Ground state of a quantum tree with six Dirichlet ends

The wires are BD, CF, FH, GI, BO, FO, IO of length 1; AB, AC, CE, EG, IJ, AO, EO, GO of length 2. On each, the Hamiltonian is −d²/dx². At an end marked O, ψ = 0. At the vertices A to J, ψ is continuous and its outgoing slopes add up to zero. Bound the lowest level λ₁.

Bounds are rounded outwards (lower ones down, upper ones up), and the tabulated energies are rounded up. Gaps come from the printed bounds.

The total length is 23, and cutting BD, FH or IJ would isolate a part from O, so rearrangement onto an interval with one free end gives λ₁ ≥ π²/2116 ≥ 0.00466.

The torsion function w solves −w″ = 1. Its vertex values, named after the vertices, obey Σ(own − neighbour's)/ℓ = Σℓ/2, summed over a vertex's wires, of lengths ℓ:

3A − B − C = 6
−A + 5B − 2D = 4
−A + 4C − E − 2F = 5
−2B + 2D = 1
−C + 3E − G = 6
−2C + 6F − 2H = 3
−E + 4G − 2I = 5
−2F + 2H = 1
−2G + 5I − J = 4
−I + J = 2

So (A, B, C, D, E, F, G, H, I, J) = (486, 322, 560, 370, 522, 376, 430, 424, 359, 551)/96.

wire | ℓ | w, with x from the first end | maximum | ∫w | ∫w²
AB | 2 | 81/16 + 7x/48 − x²/2 | 5.073 at x = 7/48 | 109/12 | 41.78
AC | 2 | 81/16 + 133x/96 − x²/2 | 6.022 at x = 133/96 | 185/16 | 66.99
BD | 1 | 161/48 + x − x²/2 | 185/48 at D | 59/16 | 13.62
CE | 2 | 35/6 + 77x/96 − x²/2 | 6.155 at x = 77/96 | 191/16 | 71.32
CF | 1 | 35/6 − 17x/12 − x²/2 | 35/6 at C | 119/24 | 24.89
EG | 2 | 87/16 + 25x/48 − x²/2 | 5.573 at x = 25/48 | 127/12 | 56.20
FH | 1 | 47/12 + x − x²/2 | 53/12 at H | 17/4 | 18.08
GI | 1 | 215/48 − 23x/96 − x²/2 | 215/48 at G | 4.193 | 17.63
IJ | 2 | 359/96 + 2x − x²/2 | 5.740 at J | 487/48 | 52.18
AO | 2 | 81/16 − 49x/32 − x²/2 | 81/16 at A | 275/48 | 20.73
BO | 1 | 161/48 − 137x/48 − x²/2 | 161/48 at B | 1.760 | 4.04
EO | 2 | 87/16 − 55x/32 − x²/2 | 87/16 at E | 293/48 | 23.60
FO | 1 | 47/12 − 41x/12 − x²/2 | 47/12 at F | 49/24 | 5.45
GO | 2 | 215/48 − 119x/96 − x²/2 | 215/48 at G | 247/48 | 16.63
IO | 1 | 359/96 − 311x/96 − x²/2 | 3.740 at I | 1.953 | 4.98

For a positive function, the least value of −w″/w is a lower bound (Barta), so λ₁ ≥ 1/max w ≥ 0.1624. As a trial state, w gives λ₁ ≤ ∫w/∫w² ≈ 93.14/438.1, at most 0.2126.

Grounding one more vertex (ψ = 0 there) gives a lowest level of at most λ₂. The new torsion function peaks at 118/21 for A, 5.801 for B, 43/8 for C, 5.976 for D, 29/6 for E, 5.589 for F, 5.517 for G, 5.668 for H, 5.784 for I and 5.964 for J. With E grounded it has A = 30/7, B = 65/21, C = 79/21, D = 151/42, F = 121/42, G = 8/3, H = 71/21, I = 17/6, J = 29/6 and peaks at J, so Barta gives λ₂ ≥ 0.206.

With more digits, the energy of w is 93.1354/438.126 ≈ 0.21258, and its variance is 23/438.126 − 0.21258² ≈ 0.00731. Temple's inequality needs λ₂ above that energy, so 0.206 is of no use with w. Each further step solves −v″ = w and replaces w by v. The table gives its energy and variance, and Temple's bound both with λ₂ ≥ 0.206 and with λ₂ ≥ 0.29, which an exact count of levels proves.

step | upper | variance | lower, with 0.206 | with 0.29 | smaller gap/upper | time so far
1 | 0.2126 | 0.00731 | no bound | 0.1181 | 44% | <1 ms
2 | 0.20946 | 0.00011 | no bound | 0.2080 | 0.70% | 2 ms
3 | 0.20922 | 1.3×10⁻⁵ | no bound | 0.20905 | 0.081% | 4 ms
4 | 0.209179 | 2.54×10⁻⁶ | no bound | 0.209147 | 0.015% | 6 ms